The scattering parameter of the finite-range potential 1 − 2r² + 2r⁴ in two dimensions, |m| = 1, bounded by its Born series

In the continuum in two dimensions, H = −∇² + g v(r) (ħ = 1, mass ½), with v(r) = 1 − 2r² + 2r⁴ for r < 1 and v = 0 beyond. At zero energy and |m| = 1 the radial function R approaches r − a/r. How tightly do N Born terms confine a at g = 25 and g = −8.3, and what changes with |m| = 2?

Bounds are rounded outwards (lower ones down, upper ones up), as is the limit on the eigenvalues x, but coefficients in formulas go to the nearest. Percentages, except shares of μ, come from the printed numbers.

Expand R/r = Σ(−g)ⁿfₙ from the free solution f₀ = 1. Later orders are bounded and solve −fₙ₊₁″ − 3fₙ₊₁′/r = v fₙ with fₙ₊₁′(1) = −2fₙ₊₁(1). Then a = m₀g − m₁g² + m₂g³ − …, with mₙ = fₙ₊₁(1).

v f₀ = 1 − 2r² + 2r⁴
f₁ = 1/6 − r²/8 + r⁴/12 − r⁶/24
m₀ = 1/12 ≈ 0.08333333
v f₁ = 1/6 − 11r²/24 + 2r⁴/3 − 11r⁶/24 + r⁸/4 − r¹⁰/12
f₂ = 13/640 − r²/48 + 11r⁴/576 − r⁶/72 + 11r⁸/1920 − r¹⁰/480 + r¹²/2016
m₁ = 89/10080 ≈ 0.008829365
v f₂ = 13/640 − 59r²/960 + 73r⁴/720 − 3r⁶/32 + 413r⁸/5760 − 119r¹⁰/2880 + 65r¹²/4032 − 13r¹⁴/2520 + r¹⁶/1008
f₃ = 116393/50803200 − 13r²/5120 + 59r⁴/23040 − 73r⁶/34560 + 3r⁸/2560 − 413r¹⁰/691200 + 17r¹²/69120 − 65r¹⁴/903168 + 13r¹⁶/725760 − r¹⁸/362880
m₂ = 5597/5806080 ≈ 0.0009639895
m₃ ≈ 0.0001058587, m₄ ≈ 0.00001163899, m₅ ≈ 1.280033×10⁻⁶, m₆ ≈ 1.407840×10⁻⁷

These are moments of a positive measure μ on the eigenvalues x of the Birman–Schwinger kernel K = √v (−∇²)⁻¹ √v, and a = ∫ g dμ/(1 + gx). Here Tr K = 1/6 ≈ 0.16667 and Tr K² = 37/2880 ≈ 0.012847, which exceeds each x², so 0 < x < 1/8.8. For g > −8.8, Jensen's inequality for dμ shows that (g/12)/(1 + 89g/840) is below a for repulsion and above it for attraction. For x dμ it gives a ≤ g/12 − (89g²/10080)/(1 + 5597g/51264). For (1 − 8.8x)dμ, whose mean is (m₁ − 8.8m₂)/(m₀ − 8.8m₁) = 2513/40896, it gives a ≥ (10082g/821695)/(1 + 2513g/40896) + 0.0710636g/(1 + 5g/44). With m₀m₂ − m₁² = 5791/2438553600, m₀m₃ − m₁m₂ ≈ 3.1014×10⁻⁷ and m₁m₃ − m₂² ≈ 5.3893×10⁻⁹, the two-point Gauss rule sharpens the first formula to (g/12 + 0.00205388g²)/(1 + 0.130599g + 0.00226940g²). Decimals are shown rounded, while these formulas, the Born sums and the bounds use unrounded ones. The tables use such rules for N moments, fixing nodes at the ends of the range as needed (Radau, Lobatto), and gaps are relative to a as found by direct integration.

At g = 25 the series diverges, its radius being below m₀/m₁ ≈ 9.438:
N | Born sum | lower | upper | gap
1 | 2.083 | 0.542 | 2.09 | 261%
2 | −3.435 | 0.570 | 0.647 | 13%
3 | 11.63 | 0.5834 | 0.604 | 3.5%
4 | −29.72 | 0.59243 | 0.5988 | 1.1%
5 | 83.94 | 0.59256 | 0.592906 | 0.058%
6 | −228.6 | 0.5928329 | 0.592883 | 0.0085%
7 | 630.7 | 0.5928336 | 0.59283560 | 0.00034%
Direct integration (uncertified) gives 0.59283537, so the upper bound has 94% of the slack at N = 4. The hard sphere's a ≤ 1 beats the upper bound up to N = 1.

At g = −8.3 the sector has no bound state, since 8.3 < 8.8:
N | Born sum | lower | upper | gap
1 | −0.6917 | −12.18 | −0.69 | 151%
2 | −1.300 | −11.40 | −5.73 | 74%
3 | −1.851 | −10.59 | −7.17 | 45%
4 | −2.354 | −9.62 | −7.602 | 26%
5 | −2.812 | −7.81 | −7.61511 | 2.6%
6 | −3.230 | −7.630 | −7.615985 | 0.18%
7 | −3.612 | −7.61624 | −7.61600020 | 0.0031%
Direct integration (uncertified) gives −7.61600071, so the four-term sum misses by 69% and the Gauss rule by 0.18%.

With |m| = 2, R approaches r² − a/r², R/r² = Σ(−g)ⁿfₙ, f₀ = 1 and −fₙ₊₁″ − 5fₙ₊₁′/r = v fₙ with fₙ₊₁′(1) = −4fₙ₊₁(1):
v f₀ = 1 − 2r² + 2r⁴
f₁ = 1/12 − r²/12 + r⁴/16 − r⁶/30
m₀ = 7/240 ≈ 0.02916667
v f₁ = 1/12 − r²/4 + 19r⁴/48 − 13r⁶/40 + 23r⁸/120 − r¹⁰/15
f₂ = 29/6400 − r²/144 + r⁴/128 − 19r⁶/2880 + 13r⁸/3840 − 23r¹⁰/16800 + r¹²/2880
m₁ = 47/40320 ≈ 0.001165675
v f₂ = 29/6400 − 461r²/28800 + 443r⁴/14400 − 13r⁶/360 + 371r⁸/11520 − 4301r¹⁰/201600 + 1987r¹²/201600 − 173r¹⁴/50400 + r¹⁶/1440
f₃ = 43081/203212800 − 29r²/76800 + 461r⁴/921600 − 443r⁶/864000 + 13r⁸/34560 − 53r¹⁰/230400 + 4301r¹²/38707200 − 1987r¹⁴/50803200 + 173r¹⁶/16128000 − r¹⁸/570240
m₂ = 312827/6386688000 ≈ 0.00004898110
m₃ ≈ 2.085362×10⁻⁶
Now Tr K = 1/12 ≈ 0.083333 and Tr K² = 61/28800 ≈ 0.0021181, so 0 < x < 1/21. For g > −21, (4455g/366778)/(1 + 0.0292419g) + 0.0170204g/(1 + g/21) ≤ a ≤ 7g/240 − (47g²/40320)/(1 + 0.0420195g). At g = 25 that is 0.3696 ≤ a ≤ 0.3739, around the integrated 0.371956, a gap of 1.2% instead of 3.5%. The Gauss rule (7g/240 + 0.000391298g²)/(1 + 0.0533819g + 0.000454109g²) gives a ≥ 0.371883. Numerically, the largest x is 1/23.35 instead of 1/9.092, and its share of μ 91% instead of 95%.